Weighted cluster bounds for the ionic Hubbard model on a chain with triangles, four-rings and four sites per cell at n = 1

Spin-½ electrons move on an infinite one-dimensional lattice with sites A, B, C and D in each cell. Each cell's bonds, with the far end's cell offset in brackets, are of four types:
  α: A–B, A–D, B–C, C–D
  β: B–D
  γ: A–A(1), C–C(1)
  δ: C–A(1)
Coordination numbers are 5 for A and C, and 3 for B and D.

  H = −Σ_bonds t T_ij + Σ_sites [U d_i + ε n_i],

with T_ij = Σ_σ (c†_iσ c_jσ + h.c.), n_i = n_i↑ + n_i↓ and d_i = n_i↑ n_i↓. Here t = 1 and U = 4; ε = 2 on A and C; ε = −2 on B and D. There is n = 1 electron per site, and e is the ground-state energy per site. How well do clusters of 2 to 8 sites, and stars, bound e from below?

Bounds are rounded outwards (lower ones down, upper ones up), and levels are rounded down unless marked “about”. Unless stated otherwise, gaps and percentages come from the printed numbers.

Single bonds. Sharing each site's terms equally among its bonds writes H − μ Σ n_i, with μ = −1.2, as a sum of two-site operators h.
  α, 4 per cell (1 = A, 2 = B): h = −T_12 + 0.8 d_1 + (4/3) d_2 + 0.64 n_1 − (4/15) n_2. With N = 0 to 4 electrons the lowest levels are 0, −0.9113, −1.2217, 0.6093 and 2.88.
  β, 1 per cell (1 = B, 2 = D): h = −T_12 + (4/3)(d_1 + d_2) − (4/15)(n_1 + n_2). The levels are 0, −19/15, 2/15 − (2/3)√10 ≥ −1.9749, −7/15 and 1.6.
  γ, 2 per cell (1 = A, 2 = A): h = −T_12 + 0.8(d_1 + d_2) + 0.64(n_1 + n_2). The levels are 0, −0.36, 1.68 − 0.4√26 ≥ −0.3597, 1.72 and 4.16.
  δ, 1 per cell (1 = C, 2 = A): the same h as γ.
A cell has ⟨Σ n_i⟩ = 4, so e ≥ [4 × (−1.2217) − 1.9749 + 2 × (−0.36) − 0.36 − 1.2 × 4]/4 ≥ −3.1855.

Stars. Give each site its own terms, with μ = 2, and half of each of its bonds. Its neighbours then enter through a single orbital 2, with hopping ½√(Σt²).
  A and C: Σt² = 5 × 1², so h = −√1.25 T_12 + 4 d_1, with lowest levels 0, −0.5√5 ≥ −1.1181, −1.8109, 2 − 0.5√21 ≥ −0.2913 and 4 for N = 0 to 4.
  B and D: Σt² = 3 × 1², so h = −√0.75 T_12 + 4 d_1 − 4 n_1, with lowest levels 0, −2 − 0.5√19 ≥ −4.1795, −2.5 − 0.5√33 ≥ −5.3723, −4 − 0.5√3 ≥ −4.8661 and −4 for N = 0 to 4.
So e ≥ [2 × (−1.8109) + 2 × (−5.3723) + 2 × 4]/4 = −1.5916.

Upper bounds come from trial states. Uncorrelated sites, filled at random so as to minimize just the on-site terms, have energy 0. A Hartree–Fock state (local spins up to 0.30, a net spin of 0.25 per site) gives e ≤ −0.9870. Matrix-product states of bond dimension 16, 40 and 100 give e ≤ −1.0107, −1.0386 and −1.0489. A gap is the distance from a lower bound to −1.0489, relative to the energy 1.0489 gained over the uncorrelated sites.

Anderson's clusters. Averaging a ground state over the lattice's symmetries keeps its energy and gives equivalent terms equal means. The equivalent sites are A ~ C and B ~ D. So if a cluster operator h has the same total coefficient, for each type of term, as one cell of H − μ Σ n_i, then 4e − 4μ = ⟨h⟩, which is at least the lowest level λ of h over all sectors of particle number and Sᶻ. Each bound has its own best μ, and a cluster's means refer to a mixture of the lowest states of h with the right density. Several clusters (I, II, …) may share h, and then their λ add. In equal sharing, each of them counts once for every symmetric copy that it has per cell. The table gives the lower bound on e when each total is shared equally, and when the shares are optimized. Sites are named by position, so B1 is site B of cell 1.
row | sites | shape | bonds | largest sector | equal weights | optimized | gap | seconds
(a) | A0 B0 D0; A0 C0 A1 | triangle; path | 2α 1β; 1γ 1δ | 9 | −2.1216 | −2.0344 | 94% | 0.1
(b) | B0 C0 D0 A1; A0 B0 D0 A1 | triangle, one dangling site; triangle, one dangling site | 2α 1β 1δ; 2α 1β 1γ | 36 | −1.7820 | −1.7115 | 63% | 0.2
(c) | A0 B0 C0 D0 A1 | two triangles, two 4-rings | 4α 1β 1γ 1δ | 100 | −1.3962 | −1.2942 | 23% | 0.2
(d) | C0 A1 B1 C1 D1 A2 | two triangles, five 4-rings | 4α 1β 2γ 2δ | 400 | −1.2255 | −1.2139 | 16% | 0.4
(e) | A0 B0 C0 D0 A1 B1 D1 | three triangles, two 4-rings | 6α 2β 1γ 1δ | 1225 | −1.3815 | −1.2817 | 22% | 2
(f) | A0 C0 A1 B1 C1 D1 A2 | two triangles, five 4-rings, one dangling site | 4α 1β 3γ 2δ | 1225 | −1.2233 | −1.1857 | 13% | 2
(g) | A0 B0 C0 D0 A1 B1 C1 D1 | four triangles, four 4-rings | 8α 2β 2γ 1δ | 4900 | −1.2454 | −1.2381 | 18% | 5
(h) | A0 C0 A1 B1 C1 D1 A2 C2 | two triangles, five 4-rings, two dangling sites | 4α 1β 4γ 2δ | 4900 | −1.2253 | −1.1731 | 12% | 5
With equal weights (e), (g) and (h) each lose to some smaller cluster. Optimized, (d) with 6 sites beats every equal-weight row. At equal size, optimized (h) beats (g) despite having fewer bonds.

Number the sites as listed, from 1. Row (a) has bonds α 12 13, β 23 in I and γ 13, δ 23 in II. Its optimized weights, at μ = 2.46, round to
  h on I = −4(T_12 + T_13)/2 − T_23 + 2.67 d_1 + 8(d_2 + d_3)/2 − 1.36 n_1 − 8.92(n_2 + n_3)/2.
  h on II = −2 T_13 − T_23 + 1.68 d_1 + 0.38 d_2 + 3.27 d_3 + 0.2 n_1 − 0.39 n_2 + 0.63 n_3.
With 0, 1, 2, … electrons the lowest levels are about 0.00, −6.90, −12.81, −14.758, −14.755, −12.96, −9.89 on I; 0.00, −1.92, −3.220, −3.218, −2.91, 0.94, 6.21 on II. The proved minima give e ≥ [−14.7582 − 3.2205 + 2.46 × 4]/4 ≥ −2.0347. A separate certificate, not shown, has less rounded coefficients, and its own minima over all particle numbers give −2.0344.

Row (c) has bonds α 12 14 23 34, β 24, γ 15, δ 35. Its optimized weights, at μ = 2.17, round to
  h = −2.34(T_12 + T_14)/2 − 1.66(T_23 + T_34)/2 − T_24 − 2 T_15 − T_35 + 4.3 d_1 + 1.33 d_3 + 2.37 d_5 + 8(d_2 + d_4)/2 − 0.35 n_1 − 0.34 n_3 + 0.35 n_5 − 8.34(n_2 + n_4)/2.
The levels are about 0.00, −6.01, −11.07, −12.83, −13.857, −13.857, −13.64, −12.88, −11.71, −7.19, −1.36. The proved minimum gives e ≥ [−13.8571 + 2.17 × 4]/4 ≥ −1.2943. A separate certificate with less rounded coefficients gives −1.2942.

Row (d) has bonds α 23 25 34 45, β 35, γ 14 26, δ 12 46. Its optimized weights, at μ = 2.12, round to
  h = −4(T_23 + T_25 + T_34 + T_45)/4 − T_35 − 2(T_14 + T_26)/2 − (T_12 + T_46)/2 + 2.05(d_1 + d_6)/2 + 5.95(d_2 + d_4)/2 + 8(d_3 + d_5)/2 + 0.37(n_1 + n_6)/2 − 0.61(n_2 + n_4)/2 − 8.24(n_3 + n_5)/2.
The levels are about 0.00, −5.89, −10.78, −12.30, −13.01, −13.336, −13.334, −13.07, −12.32, −10.82, −8.86, −5.14, −0.96. The proved minimum gives e ≥ [−13.3359 + 2.12 × 4]/4 ≥ −1.2140. A separate certificate with less rounded coefficients gives −1.2139.

Row (h) has bonds α 34 36 45 56, β 46, γ 13 25 37 58, δ 23 57. In its certificate, at μ = 1.96, h is the sum over rows of the coefficient times the average of the operators.
operators | equal share | mean at equal shares (uncertified) | optimized coefficient, rounded
T_ij on γ bonds, total −2:
  T_13, T_58 | 1/2 | 1.09 | −0.51
  T_25, T_37 | 1/2 | 0.57 | −1.49
d_i on A and C, total 8:
  d_1, d_8 | 1/3 | 0.03 | 0.5
  d_2, d_7 | 1/3 | 0.02 | 1.63
  d_3, d_5 | 1/3 | 0.10 | 5.87
n_i on A and C, total 0.08:
  n_1, n_8 | 1/3 | 0.69 | 0.15
  n_2, n_7 | 1/3 | 0.67 | 0.42
  n_3, n_5 | 1/3 | 0.74 | −0.49
The terms that leave no choice add −4(T_34 + T_36 + T_45 + T_56)/4 − T_46 − (T_23 + T_57)/2 + 8(d_4 + d_6)/2 − 7.92(n_4 + n_6)/2.
The levels are about 0.00, −5.73, −10.45, −11.79, −12.29, −12.487, −12.533, −12.532, −12.34, −12.05, −11.62, −11.05, −10.17, −9.01, −7.25, −3.71, 0.32. The proved minimum gives e ≥ [−12.5326 + 1.96 × 4]/4 ≥ −1.1732. A separate certificate with less rounded coefficients gives −1.1731. Equal weights let ⟨T_13⟩ exceed ⟨T_25⟩ by 0.52, and the optimum brings both to about 0.91.

Reweighting (h) gains 0.0522, or 30% of its gap at equal weights. By the unrounded bounds of separate runs, reweighting only d_i gives 47% of that gain, only T_ij gives 41% and only n_i gives 2%. Reweighting all but d_i gives 42%, all but T_ij gives 58% and all but n_i gives 79%.

The gap 0.1242 of (h) splits among the terms of H by the difference of their uncertified means:
term | coefficient per site | mean in the bound | in the best trial state | part of the gap
T_ij on α bonds | −1 | 0.57879 | 0.57110 | 0.0077
T_ij on β bonds | −0.25 | 0.67811 | 0.65900 | 0.0048
T_ij on γ bonds | −0.5 | 0.90826 | 0.71249 | 0.0979
T_ij on δ bonds | −0.25 | 0.42185 | 0.35541 | 0.0166
d_i on A and C | 2 | 0.05201 | 0.05149 | −0.0010
d_i on B and D | 2 | 0.35449 | 0.34389 | −0.0212
n_i on A and C | 1 | 0.66095 | 0.67063 | 0.0097
n_i on B and D | −1 | 1.33905 | 1.32937 | 0.0097

Result: −1.1731 ≤ e ≤ −1.0489, a gap of 12%. The lower bound comes from the separate certificate for row (h). The best mean-field energy found, −0.9870, is too high by 0.0619 to 0.1861.